Ground-state bootstrap of a Fermi–Pasta–Ulam–Tsingou chain with fixed ends

On the whole of ℝ⁴, with ħ = 1, H = ½(p_x² + p_y² + p_z² + p_w²) + V and
  V = −0.5[x² + (y − x)² + (z − y)² + (w − z)² + w²] + 0.5[x³ + (y − x)³ + (z − y)³ + (w − z)³ − w³] + 0.5[x⁴ + (y − x)⁴ + (z − y)⁴ + (w − z)⁴ + w⁴].
Bound the ground energy E₀ on both sides.

Bounds, including derived ones, are rounded outwards (lower ones down, upper ones up). Widths and growth factors come from the printed numbers.

Expanded, V = x⁴ − 2x³y + 3x²y² − 2xy³ + y⁴ − 2y³z + 3y²z² − 2yz³ + z⁴ − 2z³w + 3z²w² − 2zw³ + w⁴ + 1.5x²y − 1.5xy² + 1.5y²z − 1.5yz² + 1.5z²w − 1.5zw² − x² + xy − y² + yz − z² + zw − w². The ground state is invariant under (x, y, z, w) → (−w, −z, −y, −x). The partial derivatives of V are
  V_x = 4x³ − 6x²y + 6xy² − 2y³ + 3xy − 1.5y² − 2x + y
  V_y = −2x³ + 6x²y − 6xy² + 4y³ − 6y²z + 6yz² − 2z³ + 1.5x² − 3xy + 3yz − 1.5z² + x − 2y + z
  V_z = −2y³ + 6y²z − 6yz² + 4z³ − 6z²w + 6zw² − 2w³ + 1.5y² − 3yz + 3zw − 1.5w² + y − 2z + w
  V_w = −2z³ + 6z²w − 6zw² + 4w³ + 1.5z² − 3zw + z − 2w
Stationarity, ⟨[H, O]⟩ = 0, gives
  O = xp_x: ⟨p_x²⟩ = 4⟨x⁴⟩ − 6⟨x³y⟩ + 6⟨x²y²⟩ − 2⟨xy³⟩ + 3⟨x²y⟩ − 1.5⟨xy²⟩ − 2⟨x²⟩ + ⟨xy⟩
  O = yp_y: ⟨p_y²⟩ = −2⟨x³y⟩ + 6⟨x²y²⟩ − 6⟨xy³⟩ + 4⟨y⁴⟩ − 6⟨y³z⟩ + 6⟨y²z²⟩ − 2⟨yz³⟩ + 1.5⟨x²y⟩ − 3⟨xy²⟩ + 3⟨y²z⟩ − 1.5⟨yz²⟩ + ⟨xy⟩ − 2⟨y²⟩ + ⟨yz⟩
  O = p_x: 4⟨x³⟩ − 6⟨x²y⟩ + 6⟨xy²⟩ − 2⟨y³⟩ + 3⟨xy⟩ − 1.5⟨y²⟩ − 2⟨x⟩ + ⟨y⟩ = 0
  O = p_y: −2⟨x³⟩ + 6⟨x²y⟩ − 6⟨xy²⟩ + 4⟨y³⟩ − 6⟨y²z⟩ + 6⟨yz²⟩ − 2⟨z³⟩ + 1.5⟨x²⟩ − 3⟨xy⟩ + 3⟨yz⟩ − 1.5⟨z²⟩ + ⟨x⟩ − 2⟨y⟩ + ⟨z⟩ = 0
  O = xp_y − yp_x: −2⟨x⁴⟩ + 2⟨x³y⟩ − 2⟨xy³⟩ − 6⟨xy²z⟩ + 6⟨xyz²⟩ − 2⟨xz³⟩ + 2⟨y⁴⟩ + 1.5⟨x³⟩ − 3⟨x²y⟩ − 3⟨xy²⟩ + 3⟨xyz⟩ − 1.5⟨xz²⟩ + 1.5⟨y³⟩ + ⟨x²⟩ + ⟨xz⟩ − ⟨y²⟩ = 0
  O = xp_z − zp_x: −4⟨x³z⟩ + 6⟨x²yz⟩ − 2⟨xy³⟩ − 6⟨xyz²⟩ + 4⟨xz³⟩ − 6⟨xz²w⟩ + 6⟨xzw²⟩ − 2⟨xw³⟩ + 2⟨y³z⟩ + 1.5⟨xy²⟩ − 6⟨xyz⟩ + 3⟨xzw⟩ − 1.5⟨xw²⟩ + 1.5⟨y²z⟩ + ⟨xy⟩ + ⟨xw⟩ − ⟨yz⟩ = 0
So E₀ = ⟨ε⟩, with ε = 3x⁴ − 6x³y + 9x²y² − 6xy³ + 3y⁴ − 6y³z + 9y²z² − 6yz³ + 3z⁴ − 6z³w + 9z²w² − 6zw³ + 3w⁴ + 3.75x²y − 3.75xy² + 3.75y²z − 3.75yz² + 3.75z²w − 3.75zw² − 2x² + 2xy − 2y² + 2yz − 2z² + 2zw − 2w².

Every state has ⟨O†O⟩ ≥ 0, and the ground state also has ⟨O†[H, O]⟩ ≥ 0, as O cannot lower its energy. For O = ∂_x + W, with a polynomial W, these are ⟨P⟩ ≥ 0 and ⟨N⟩ ≥ 0, where
  P = xV_x + W² − W_x, N = ½V_xx − 2WV_x + 0.5|∇W|², and likewise in the other variables.

From above:
  O = ∂_x + 3.2x: N₁ = −25.6x⁴ + 38.4x³y − 38.4x²y² + 12.8xy³ − 19.2x²y + 9.6xy² + 18.8x² − 12.4xy + 3y² + 1.5y + 4.12
  O = ∂_y + 3.7y: N₂ = 14.8x³y − 44.4x²y² + 44.4xy³ − 29.6y⁴ + 44.4y³z − 44.4y²z² + 14.8yz³ − 11.1x²y + 22.2xy² − 22.2y²z + 11.1yz² + 3x² − 13.4xy + 20.8y² − 13.4yz + 3z² − 1.5x + 1.5z + 5.845
  O = ∂_z + 3.7z: N₃ = 14.8y³z − 44.4y²z² + 44.4yz³ − 29.6z⁴ + 44.4z³w − 44.4z²w² + 14.8zw³ − 11.1y²z + 22.2yz² − 22.2z²w + 11.1zw² + 3y² − 13.4yz + 20.8z² − 13.4zw + 3w² − 1.5y + 1.5w + 5.845
  O = ∂_w + 3.2w: N₄ = 12.8z³w − 38.4z²w² + 38.4zw³ − 25.6w⁴ − 9.6z²w + 19.2zw² + 3z² − 12.4zw + 18.8w² − 1.5z + 4.12
  −ε − 0.13N₁ − 0.12N₂ − 0.12N₃ − 0.13N₄ − 0.06V_x − 0.02V_y + 0.02V_z + 0.06V_w = 0.328x⁴ − 0.768x³y + 1.32x²y² − 0.992xy³ + 0.552y⁴ − 1.104y³z + 1.656y²z² − 1.104yz³ + 0.552z⁴ − 0.992z³w + 1.32z²w² − 0.768zw³ + 0.328w⁴ − 0.2x³ + 0.318x²y − 0.402xy² + 0.486y²z − 0.486yz² + 0.402z²w − 0.318zw² + 0.2w³ − 0.834x² + 1.1xy − 1.126y² + 1.096yz − 1.126z² + 1.1zw − 0.834w² + 0.28x − 0.015y + 0.015z − 0.28w − 2.474
This is −4 plus a sum of squares, whose exact Gram matrix has size 14.
Hence E₀ ≤ 4.

Give weight 1 to x, y, z and w and weight 2 to each momentum. Both conditions, for all O up to a total weight, and stationarity, for products of two such O, form a semidefinite program in the moments. Its least and greatest ⟨H⟩ bound E₀, and its duals are checked exactly. The width between the bounds is relative to the zero-point energy, E₀ − min V ≈ 2.74.

constraints | free moments | lower | upper | width | seconds
⟨V⟩ with position moments only | 37 | −0.9766 | none | — | 0.03
weight 2, without ⟨O†[H, O]⟩ ≥ 0 | 33 | 0.50 | none | — | 0.08
weight 2 (19 operators) | 53 | 0.50 | 3.34 | 1.0 | 0.1
weight 3 (55 operators) | 205 | 1.772 | 2.10 | 0.12 | 5

Trial states give E₀ ≤ 2.17 (Hartree product) and E₀ ≤ 1.810 (20 oscillator states a variable). The bootstrap's upper bound passes the first at weight 3.

With constraints left out at weight 3, each bound's distance from the opposite end of the best interval, [1.772, 1.810], grows by the factor in brackets:

restriction | lower | upper
momenta appear in no product | 1.745 (×1.7) | 3.13 (×4.1)
no O above weight 2 mixes variables | 1.20 (×16) | 2.83 (×3.2)
⟨O†O⟩ only to weight 2 | 0.50 (×34) | 3.27 (×4.6)
no O of weight 3 acts on x or w | 0.88 (×24) | 3.07 (×4.0)
no O of weight 3 acts on y or z | 0.85 (×25) | 3.07 (×4.0)

The same constraints bound other means. The further columns are uncertified.

mean of | certified at weight 3 | a loose optimum at weight 2, without ⟨O†[H, O]⟩ ≥ 0 | Hartree product state
x | [−0.01, 0.15] | 0.061 | 0.18
y | [−0.027, 0.071] | 0.019 | 0.047
x² | [0.36, 0.48] | 0.61 | 0.32
y² | [0.39, 0.57] | 0.76 | 0.26
xy | [0.11, 0.25] | 0.27 | 0.0083
yw | [0.03, 0.17] | 0.16 | −0.0083
x⁴ | [0.38, 0.57] | 0.39 | 0.27
p_x² | [0.78, 0.95] | 0.49 | 0.89

The covariance of x and y is in [0.09, 0.26], so they are correlated. O = 0.73x + y + z + 0.73w − 0.12x² − 0.06xy − 0.02xz + 0.02yw + 0.06zw + 0.12w² has zero mean, ⟨O[H, O]⟩ ≤ 1.5738 and ⟨O²⟩ ≥ 2.0506, so E₁ − E₀ ≤ 0.768 (diagonalization gives 0.629). The harmonic approximation min V + ½Σω, with min V ≈ −0.928 and ω ≈ 1.02, 2.13, 2.47, 3.10, gives 3.432, which is provably too high.